Magnetization curves of an Ising model on the simple cubic lattice, with J₁, J₂, J₃, J₄ and J₅

The infinite simple cubic lattice consists of the integer points (x, y, z), with metric R² = x² + y² + z². Each site has a spin σ = ±1, and H = Σ J σᵢσⱼ, counting each pair once, with couplings labelled by symmetry class.

class | R² | example | pairs per site
1 | 1 | (0,0,0) to (1,0,0) | 3
2 | 2 | (0,0,0) to (1,1,0) | 6
3 | 3 | (0,0,0) to (1,1,1) | 4
4 | 4 | (0,0,0) to (2,0,0) | 3
5 | 5 | (0,0,0) to (2,1,0) | 12

Bound the least energy per site E₀ at each magnetization M from 0 to 1/2, for (J₁, J₂, J₃, J₄, J₅) = (10, 2, 3, 2, −1) and (5, 3, 4, 4, 4).

With spatial averages M = ⟨σ⟩ and C = ⟨σᵢσⱼ⟩, the energy per site is E = 3J₁C₁ + 6J₂C₂ + 4J₃C₃ + 3J₄C₄ + 12J₅C₅. An inequality that holds in every state of a small cluster can be averaged over all the cluster's symmetry images. That makes it a linear constraint on these moments in any configuration, periodic or not. Below, a, b, c, … are the values on a cluster's sites, in order, and brackets give the classes of their pairs. Coexisting domains of two structures attain the chord between their points (M, E). Kanamori's method proves a chord to be E₀ by writing E minus the chord as a sum of nonnegative terms.

For (10, 2, 3, 2, −1), E = 30C₁ + 12C₂ + 12C₃ + 6C₄ − 12C₅. A search of periodic cells suggests these structures, with moments (M, C₁, C₂, C₃, C₄, C₅):
I: σ = −1 only where 2x + 3y − 2z ≡ 0, 1, 2 mod 6 (6-site cell); (0, −5/9, 1/3, −1/3, 1/9, 1/9); E = −52/3
II: σ = −1 only where x + y − z ≡ 0 mod 3 (3-site cell); (1/3, −1/3, 1/3, 0, −1/3, 1/3); E = −12
III: σ = −1 only at (0,0,0), (2,1,0), (1,2,0), (1,0,1), (3,1,1), (0,2,1), (1,1,2), (0,1,3), with periods (2,2,2), (2,−2,2), (−2,2,2) (32-site cell); (1/2, 0, 1/4, 1/4, 0, 1/2); E = 0

On the triangle a (0,0,0), b (1,0,0), c (2,1,0) [ab in class 1; bc in 2; ac in 5], ⟨(a+b−c)²⟩ = 3 + 2C₁ − 2C₂ − 2C₅ ≥ 1, as the sum is odd, so L₁ = 1 + C₁ − C₂ − C₅ ≥ 0.
On the straight row a (0,0,0), b (1,0,0), c (2,0,0) [ab, bc in 1; ac in 4], (a+b+c)² ≥ 1 gives L₂ = 1 + 2C₁ + C₄ ≥ 0.
On a (1,0,−1), b (0,−1,0), c (2,0,0), d (0,1,0), e (1,0,1) [ac, ce in 2; ab, ad, be, de in 3; ae, bd in 4; bc, cd in 5], ⟨(a+b−c+d+e)²⟩ = 5 − 4C₂ + 8C₃ + 4C₄ − 4C₅ ≥ 1, so L₃ = 1 − C₂ + 2C₃ + C₄ − C₅ ≥ 0.
On a (0,−1,0), b (0,0,0), c (2,0,0), d (0,1,0), e (0,0,1), f (1,0,1) [ab, bd, be, ef in 1; ae, bf, cf, de in 2; af, df in 3; ad, bc in 4; ac, cd, ce in 5], ⟨(a+b−c+d+e+f−1)²⟩ = 7 − 8M + 8C₁ + 4C₂ + 4C₃ − 6C₅ ≥ 1, so L₄ = 3 − 4M + 4C₁ + 2C₂ + 2C₃ − 3C₅ ≥ 0.
On a (0,0,−1), b (0,−1,0), c (0,0,0), d (1,0,0), e (2,0,0), f (0,1,0), g (0,0,1), add these lines, whose means follow the arrows:
  ac + bc + cf + cg + de − cd → 4C₁
  ab + af + bg + fg − (ad + bd + df + dg) → 0, in class 2
  ag + bf − ce → C₄
  −(ae + be + ef + eg) → −4C₅
Over 2⁷ states the least sum is −3, so L₅ = 3 + 4C₁ + C₄ − 4C₅ ≥ 0.
On the cube a (0,0,0), b (1,0,0), c (0,1,0), d (1,1,0), e (0,0,1), f (1,0,1), g (0,1,1), k (1,1,1), add:
  −(a + b + c + d + e + f + g + k) → −8M
  ab + ac + ae + bd + bf + cd + cg + dk + ef + eg + fk + gk → 12C₁
  ad + af + ag + bc + be + bk + ce + ck + df + dg + ek + fg → 12C₂
  ak + bg + cf + de → 4C₃
Over 2⁸ states the least sum is −4, so L₆ = 1 − 2M + 3C₁ + 3C₂ + C₃ ≥ 0.
Chord I–II is not proved: E − (16M − 204/11) = (14/11)L₁ + (38/11)L₂ + 2L₃ + (24/11)L₄ + (6/11)L₅ + (40/11)L₆ ≥ 0 falls 40/33 short, at moments (3/22, −5/11, 3/11, −2/11, −1/11, 3/11) for which no structure was found.
On (0,0,0), (1,0,0) [in class 1], L₇ = ⟨(1−a)(1−b)⟩ = 1 − 2M + C₁ ≥ 0.
On a (−1,−1,0), b (0,0,0), c (1,0,0), d (0,1,0) [bc, bd in 1; ab, cd in 2; ac, ad in 5], ⟨(b+c+d−a−1)²⟩ = 5 − 4M + 4C₁ − 4C₅ ≥ 1, so L₈ = 1 − M + C₁ − C₅ ≥ 0.
On a (1,0,−1), b (0,−1,0), c (0,0,0), d (1,0,0), e (0,1,0), f (1,0,1) [ad, bc, cd, ce, df in 1; ac, bd, cf, de in 2; ab, ae, bf, ef in 3; af, be in 4], ⟨(a+b+c+d+e+f−3)²⟩ = 15 − 36M + 10C₁ + 8C₂ + 8C₃ + 4C₄ ≥ 1, so L₉ = 7 − 18M + 5C₁ + 4C₂ + 4C₃ + 2C₄ ≥ 0.
Chord II–III is exact, as E − (72M − 36) = 3L₇ + 12L₈ + 3L₉ ≥ 0.

A linear program at fixed M also bounds E₀, starting from the range that the one-site moment leaves each term alone (Fréchet's inequalities). The table gives its bound at the M of I, II and III as larger clusters are admitted, and the worst gap there, relative to the 52/3 by which I beats a random arrangement with the same M, which has E = 0.

M | 0 | 1/3 | 1/2 | gap
each term alone (Fréchet) | −72 | −32 | −12 | 315%
plus L on ≤ 3 sites | −60 | −32 | −12 | 246%
plus L on ≤ 4 sites | −48 | −24 | −6 | 177%
plus L on ≤ 5 sites | −48 | −24 | −6 | 177%
plus L on ≤ 6 sites | −24 | −12 | 0 | 38%
plus L on ≤ 7 sites | −24 | −12 | 0 | 38%
plus L on ≤ 8 sites | −18 | −12 | 0 | 3.8%

For (5, 3, 4, 4, 4), E = 15C₁ + 18C₂ + 16C₃ + 12C₄ + 48C₅. The candidates are:
IV: σ = −1 only where x + y + z ≡ 0 mod 2 (2-site cell, rock-salt order); (0, −1, 1, −1, 1, −1); E = −49
V: σ = −1 only where 3x + 5y − z ≡ 0, 2, 4, 6, 8 mod 12 (12-site cell); (1/6, −2/3, 2/3, −2/3, 2/3, −2/3); E = −98/3
VI: σ = −1 only where 3x + 5y − z ≡ 0, 2, 4, 8 mod 12 (12-site cell); (1/3, −1/3, 1/2, −1/3, 1/3, −1/3); E = −40/3
VII: σ = −1 only where x + y − z ≡ 0 mod 4 (4-site cell); (1/2, 0, 1/2, 0, 0, 0); E = 9

On (0,0,0), (2,1,0) [in class 5], L₁₀ = ⟨(1−a)(1−b)⟩ = 1 − 2M + C₅ ≥ 0.
On the rectangle a (0,−1,0), b (−1,0,0), c (1,0,1), d (0,1,1) [ab, cd in 2; ac, bd in 3; ad, bc in 5], ⟨(a+b+c+d−1)²⟩ = 5 − 8M + 4C₂ + 4C₃ + 4C₅ ≥ 1, so L₁₁ = 1 − 2M + C₂ + C₃ + C₅ ≥ 0.
On a (−1,0,0), b (0,0,0), c (1,0,0), d (0,2,0) [ab, bc in 1; ac, bd in 4; ad, cd in 5], ⟨(a+b+c+d−1)²⟩ = 5 − 8M + 4C₁ + 4C₄ + 4C₅ ≥ 1, so L₁₂ = 1 − 2M + C₁ + C₄ + C₅ ≥ 0.
Chord IV–V is exact, as E − (98M − 49) = L₆ + 21L₁₀ + 15L₁₁ + 12L₁₂ ≥ 0.
On (0,0,0), (1,1,1) [in class 3], L₁₃ = ⟨(1−a)(1−b)⟩ = 1 − 2M + C₃ ≥ 0.
On a (0,0,−1), b (0,−1,0), c (−1,0,0), d (0,0,0), e (1,0,0), f (0,1,0), g (1,1,0), k (0,0,1), l (1,0,1), add:
  −5(a + b + c + e + f + k) − 7(g + l) − 14d → −58M
  4(ad + bd + cd + de + df + dk) + 2(eg + el + fg + kl) → 32C₁
  5(dg + dl) + ab + ac + ae + af + bc + be + bk + cf + ck + ef + ek + fk → 22C₂
  2(fl + gk) → 4C₃
  ak + bf + ce → 3C₄
  4(al + bg) + 2(cg + cl) → 12C₅
Over 2⁹ states the least sum is −25, so L₁₄ = 25 − 58M + 32C₁ + 22C₂ + 4C₃ + 3C₄ + 12C₅ ≥ 0.
On a (0,0,−1), b (1,0,−1), c (0,−1,0), d (1,−1,0), e (−1,0,0), f (2,0,0), g (0,1,0), k (1,1,0), l (0,0,1), m (1,0,1), add:
  −4(a + b + c + d + g + k + l + m) − 6(e + f) → −44M
  ab + cd + gk + lm → 4C₁
  ac + ae + ag + bd + bf + bk + ce + cl + df + dm + eg + el + fk + fm + gl + km → 16C₂
  ad + ak + bc + bg + cm + dl + gm + kl → 8C₃
  al + bm + cg + dk → 4C₄
  2(af + be + cf + de + ek + em + fg + fl) + am + bl + ck + dg → 20C₅
Over 2¹⁰ states the least sum is −16, so L₁₅ = 4 − 11M + C₁ + 4C₂ + 2C₃ + C₄ + 5C₅ ≥ 0.
On a (1,1,−1), b (0,0,0), c (1,0,0), d (2,0,0), e (0,1,0), f (2,1,0), g (0,2,0), k (1,2,0), l (2,2,0), m (1,1,1), add:
  −10(a + c + e + f + k + m) − 14(b + d + g + l) → −116M
  2(bc + be + cd + df + eg + fl + gk + kl) → 16C₁
  2(ac + ae + af + ak + ce + cf + cm + ek + em + fk + fm + km) → 24C₂
  4(ab + ad + ag + al + bm + dm + gm + lm) → 32C₃
  5(bd + bg + dl + gl) + 2(am + ck + ef) → 26C₄
  6(bf + bk + cg + cl + de + dk + el + fg) → 48C₅
Over 2¹⁰ states the least sum is −50, so L₁₆ = 25 − 58M + 8C₁ + 12C₂ + 16C₃ + 13C₄ + 24C₅ ≥ 0.
Chord V–VI is not proved: E − (116M − 679/13) = (189/65)L₇ + (1338/65)L₁₀ + (8/65)L₁₃ + (9/65)L₁₄ + (18/13)L₁₅ + (51/65)L₁₆ ≥ 0 falls 3/13 short, at moments (3/13, −7/13, 37/65, −7/13, 37/65, −7/13) for which no structure was found.
On a (0,−1,0), b (−1,0,0), c (0,0,0), d (1,0,0), e (0,1,0), f (0,0,2), add:
  −3(a + b + d + e) − 5(c + f) → −22M
  2(ac + bc + cd + ce) → 8C₁
  ab + ad + be + de → 4C₂
  3cf + ae + bd → 5C₄
  2(af + bf + df + ef) → 8C₅
Over 2⁶ states the least sum is −9, so L₁₇ = 9 − 22M + 8C₁ + 4C₂ + 5C₄ + 8C₅ ≥ 0.
On a (0,−1,0), b (−1,0,0), c (1,0,0), d (0,1,0), e (0,−1,1), f (−1,0,1), g (1,0,1), k (0,1,1), add:
  −3(a + b + c + d + e + f + g + k) → −24M
  ae + bf + cg + dk → 4C₁
  ab + ac + bd + cd + ef + eg + fk + gk → 8C₂
  af + ag + be + bk + ce + ck + df + dg → 8C₃
  ad + bc + ek + fg → 4C₄
  ak + bg + cf + de → 4C₅
Over 2⁸ states the least sum is −8, so L₁₈ = 2 − 6M + C₁ + 2C₂ + 2C₃ + C₄ + C₅ ≥ 0.
Chord VI–VII is exact, as E − (134M − 58) = (3/2)L₇ + (69/2)L₁₀ + (3/2)L₁₂ + (1/2)L₁₇ + 8L₁₈ ≥ 0.
So in a field, with energy E − hM, M = 0 for 0 < h < 98. This leaves out the structures next to an unproved chord. At M = 0 the linear program's bound, with Fréchet's inequalities always kept, drops from −49 to −1429/29 without L₆, −560/11 without L₁₁ and −4348/85 without L₁₂. No other single L matters there.

The searches whose results were kept took 1 s, with candidate clusters and inequalities already listed.